Consistent marginals for the spin-(½, 1) XYZ bond-alternating chain

Each cell n ∈ ℤ has spins aₙ and bₙ of lengths ½ and 1 (ħ = 1), and

H = Σₙ [aˣₙbˣₙ + 0.5 aʸₙbʸₙ + 0.4 aᶻₙbᶻₙ + 0.75 bˣₙaˣₙ₊₁ + 0.375 bʸₙaʸₙ₊₁ + 0.3 bᶻₙaᶻₙ₊₁].

Bound the ground-state energy per cell, e, by requiring a cluster's density matrix to look translation invariant.

Gaps and percentages come from the printed, rounded numbers, unless stated otherwise.

On the consecutive sites b₁, a₂, b₂, sharing each term equally among its copies gives

K = aˣ₂bˣ₂ + (1/2) aʸ₂bʸ₂ + (2/5) aᶻ₂bᶻ₂ + (3/4) bˣ₁aˣ₂ + (3/8) bʸ₁aʸ₂ + (3/10) bᶻ₁aᶻ₂,

whose translates add up to H. The sectors of K begin at −0.987961 for even parity of the number of steps down from all spins up and −0.987961 for odd. So e ≥ −0.98797 (bounds are verified and rounded outwards). Averaged over translations, the true state has the same reduced density matrix (marginal) on b₁ and b₂, and minimizing ⟨K⟩ under that condition raises the bound to −0.98464. To see what matters, each row below requires one more operator to have the same mean on all its copies in the cluster. Each was picked for its gain and simplicity, from up to 13 tried at that step.

operator | copies' means in the previous optimal density matrix | e ≥ | part of the full gain so far
(bˣₙ)² | 0.975, 0.949 | −0.98474 | 97%
(bᶻₙ)² | 0.506, 0.489 | −0.98464 | 100%

The multipliers of these conditions add terms that cancel between translates. Rounded, they give the certificate

K′ = aˣ₂bˣ₂ + 0.5 aʸ₂bʸ₂ + 0.4 aᶻ₂bᶻ₂ + 0.75 bˣ₁aˣ₂ + 0.375 bʸ₁aʸ₂ + 0.3 bᶻ₁aᶻ₂ + 0.25 (bˣ₁)² − 0.25 (bˣ₂)².

The multiplier of (bᶻₙ)² rounds to zero. The sectors of K′ begin at −0.98478 for even parity and −0.98478 for odd. So e ≥ −0.98478. The last row's −0.98464 uses the multipliers before rounding, in a separate certificate.

On a₁…b₂, equal shares give −0.9970, and equal marginals on a₁b₁ and a₂b₂ give −0.9731.

operator | copies' means in the previous optimal density matrix | e ≥ | part of the full gain so far | lost if only this row is dropped (from unrounded values)
(bˣₙ)² | 0.89, 0.97 | −0.9866 | 44% | 26%
aˣₙbˣₙ | −0.455, −0.410 | −0.9742 | 95% | 40%
aᶻₙbᶻₙ | −0.144, −0.118 | −0.9731 | 100% | 4%

Rounded, the multipliers of these conditions give

K″ = aˣ₂bˣ₂ + 0.25 aʸ₁bʸ₁ + 0.25 aʸ₂bʸ₂ + 0.4 aᶻ₂bᶻ₂ + 0.75 bˣ₁aˣ₂ + 0.375 bʸ₁aʸ₂ + 0.3 bᶻ₁aᶻ₂ − 0.25 (bˣ₁)² + 0.25 (bˣ₂)².

The sectors of K″ begin at −0.9738 for even parity and −0.9738 for odd. So e ≥ −0.9738. The last row's −0.9731 uses the multipliers before rounding, in a separate certificate.

Matrix-product states of bond dimension χ give e ≤ −0.96599 (χ = 2), −0.966396 (χ = 4) and −0.966399 (χ = 8 to 32). The best product state found has −0.875000, so the correlation energy is about 0.091399. The table's three lower bounds impose no condition, equal means for the terms of H, and equal marginals. The gap from the third to −0.966399 is given relative to the correlation energy.

best cluster tried of each length | states | no condition | terms of H | marginals | gap | time
b₁a₂b₂ | 18 | −0.98797 | −0.98797 | −0.98464 | 20% | 0.03 s
a₁…b₂ | 36 | −0.9970 | −0.9764 | −0.9731 | 7.3% | 0.04 s
b₁…b₃ | 108 | −0.978 | −0.9710 | −0.96712 | 0.79% | 0.1 s
a₁…b₃ | 216 | −0.9844 | −0.9678 | −0.96662 | 0.24% | 0.4 s
a₁…a₄ | 432 | −0.999 | −0.96695 | −0.966443 | 0.048% | 4 s

Hence −0.966443 ≤ e ≤ −0.966399. The lower bound comes from the marginals on a₁…a₄, by a separate certificate that is not printed. On a₁…a₄, operators outside H close 92% of the gap left at −0.96695.

uncertified mean | optimum on 3 spins | on 7 | trial state
aˣₙbˣₙ | −0.446 | −0.458 | −0.458
aʸₙbʸₙ | −0.138 | −0.135 | −0.135
aᶻₙbᶻₙ | −0.126 | −0.131 | −0.131
bˣₙaˣₙ₊₁ | −0.444 | −0.438 | −0.438
bʸₙaʸₙ₊₁ | −0.134 | −0.091 | −0.090
bᶻₙaᶻₙ₊₁ | −0.120 | −0.086 | −0.086
(bˣₙ)² | 0.962 | 0.949 | 0.949
(bᶻₙ)² | 0.498 | 0.518 | 0.519

The optimum has entropy 1.00 bits on b₁a₂b₂ but 1.19 on b₁, a drop that no translation-invariant state can have. On a₁…a₄ the drop is 0.12 bits.

With coefficient g on O = bᶻₙaᶻₙ₊₁, equal marginals within a₁…b₃ and freshly optimized trial states with χ ≤ 16 give:

g | e ≥ | e ≤ | product state | gap | ⟨O⟩ at the optimum | in the trial state
0.15 | −0.95511 | −0.95493 | −0.87500 | 0.23% | −0.067 | −0.066
0.3 | −0.96662 | −0.966399 | −0.875000 | 0.24% | −0.087 | −0.086
0.45 | −0.98121 | −0.98087 | −0.87500 | 0.32% | −0.108 | −0.107
0.6 | −0.99894 | −0.99838 | −0.87500 | 0.45% | −0.129 | −0.127
0.9 | −1.0452 | −1.0429 | −0.8750 | 1.4% | −0.183 | −0.171